Zero-point isotope shift between ²⁷Al⁷²Ge and ²⁷Al⁷⁴Ge

The ⁴Σ⁻ state of ²⁷Al⁷²Ge, not rotating and with electron spin ignored, is modelled in cm⁻¹ on the whole line by

H = −1.237207 d²/dx² + V, V = 20340y² − 800y³ + 1200y⁴ − 400y⁵, y = 1 − e⁻ˣ < 1.

Here x = 1.2(r − 2.467) for a bond length r in Å, and the reduced mass 19.6208 u gives the kinetic coefficient K = 1.237207. V was fitted to CCSD(T)/def2-TZVPP energies from 2.22 to 2.91 Å (rms error 1 cm⁻¹ about its unrounded minimum) and made to keep a single well outside that range; the rounded numbers define H.

For ²⁷Al⁷⁴Ge (reduced mass 19.76663 u) V is the same and K = 1.228079. With E(K) the lowest eigenvalue, bound Δ = E(1.237207) − E(1.228079), and the rms spread of r in ²⁷Al⁷²Ge. All claims are about this model, not about experiment.

Bounds, including derived ones and any figure marked "at least", are rounded outwards (lower ones down, upper ones up). Percentages of Δ come from the printed bounds, and ⟨V⟩ is the printed upper bound less the kinetic energy.

Sturm's theorem gives V ≥ 20189(y − 4×10⁻⁵)² − 0.005, a Morse curve, so at each K used below

E(K) ≥ 0.99996√(20189K) − K/4 − 0.005.

This is 157.723 for ²⁷Al⁷²Ge and 157.141 for ²⁷Al⁷⁴Ge. The state exp(−px − be⁻ˣ) has kinetic energy Kp/2. For ²⁷Al⁷²Ge, p = 127.77 and b = 128.3 give 79.038969 and ⟨V⟩ ≈ 79.327278, so E ≤ 158.366247, with energy variance 0.2703. For ²⁷Al⁷⁴Ge, p = 128.27 and b = 128.8 give 78.762847 and ⟨V⟩ ≈ 79.019099, so E ≤ 157.781946, with energy variance 0.2634. From V ≥ 20200(y − 0.0002)² − 1, the next levels are at least 470.3 and 468.6. Temple's inequality subtracts 0.2703/311.93 and 0.2634/310.82, leaving the lower bounds 158.365380 and 157.781097.

Subtracting gives −0.1 ≤ Δ ≤ 1.3 with the Morse bound, which does not even fix the sign. But H is linear in K, so E(K) is concave, and the slope Δ/0.009128 lies between those of chords reaching a distance h further out on either side, to fictitious masses. Errors in E are then multiplied by 0.009128/h, while curvature costs more as h grows. With h = 0.2, the Morse formula gives E(1.437207) ≥ 169.969 and E(1.028079) ≥ 143.801, so

(169.969 − 158.366247)/0.2 ≤ Δ/0.009128 ≤ (157.781946 − 143.801)/0.2, or 0.52 ≤ Δ ≤ 0.64.

The table repeats this with three grades of bound on E, each also calculated at the fictitious masses. The last multiplies the trial state by a sextic in y (4 ms per mass), which gives [158.3659788, 158.3659789] and [157.7816803, 157.7816804] for the two real ones.

Δ from | Morse | Temple | Temple, 7 functions
subtraction | [−0.1, 1.3] | [0.5834, 0.5852] | [0.5842984, 0.5842986]
h = 0.6 | [0.51, 0.69] | [0.52, 0.69] | [0.52, 0.69]
h = 0.2 | [0.52, 0.64] | [0.561, 0.612] | [0.561, 0.612]
h = 0.05 | [0.45, 0.71] | [0.577, 0.592] | [0.577, 0.592]
h = 0.01 | [−0.1, 1.2] | [0.5812, 0.5874] | [0.5820, 0.5866]
h = 0.002 | [−2.4, 3.6] | [0.579, 0.590] | [0.5829, 0.5857]

With the Morse bound, chords at h = 0.2 narrow the width from 240% of Δ to 21%. With Temple's, subtraction (0.31% of Δ) beats the best chords (1.1%, at h = 0.01). With 7 functions, subtraction (3.4×10⁻⁵% of Δ) beats the best chords (0.48%, at h = 0.002). The table's best ends give 0.5842984 ≤ Δ ≤ 0.5842986 cm⁻¹. The harmonic rule √20340·(√1.237207 − √1.228079) = 0.586277 is too high by at least 0.0019; less the Morse term 0.009128/4 it is 0.583995, too low by at least 0.00030.

The slope dE/dK is ⟨−d²/dx²⟩. Chords to K = 1.237207 ± 0.001, with 11 functions, put it between 63.88 and 63.906, so Heisenberg's inequality gives Var x ≥ 1/(4·63.906). In the other direction, the sum rule Σₙ(Eₙ − E₀)|x₀ₙ|² = 1.237207 gives Var x ≤ 1.237207/(E₁ − E₀). From V ≥ 20200(y − 0.0002)² − 1, E₂ ≥ 781, and Lehmann's method with 10 functions proves E₁ − E₀ ≥ 314.857. Dividing by the scale 1.2 Å⁻¹, the rms spread of r in ²⁷Al⁷²Ge lies in [5.212, 5.224] pm. A grid solution has 5.218 pm, with 0.42% of the sum rule beyond n = 1 (both uncertified). The harmonic value 5.20387 pm is too low by at least 0.0081 pm.

Gaps and ratios use the printed bounds unless stated. Intermediate decimals and uncertified values are each rounded from full precision.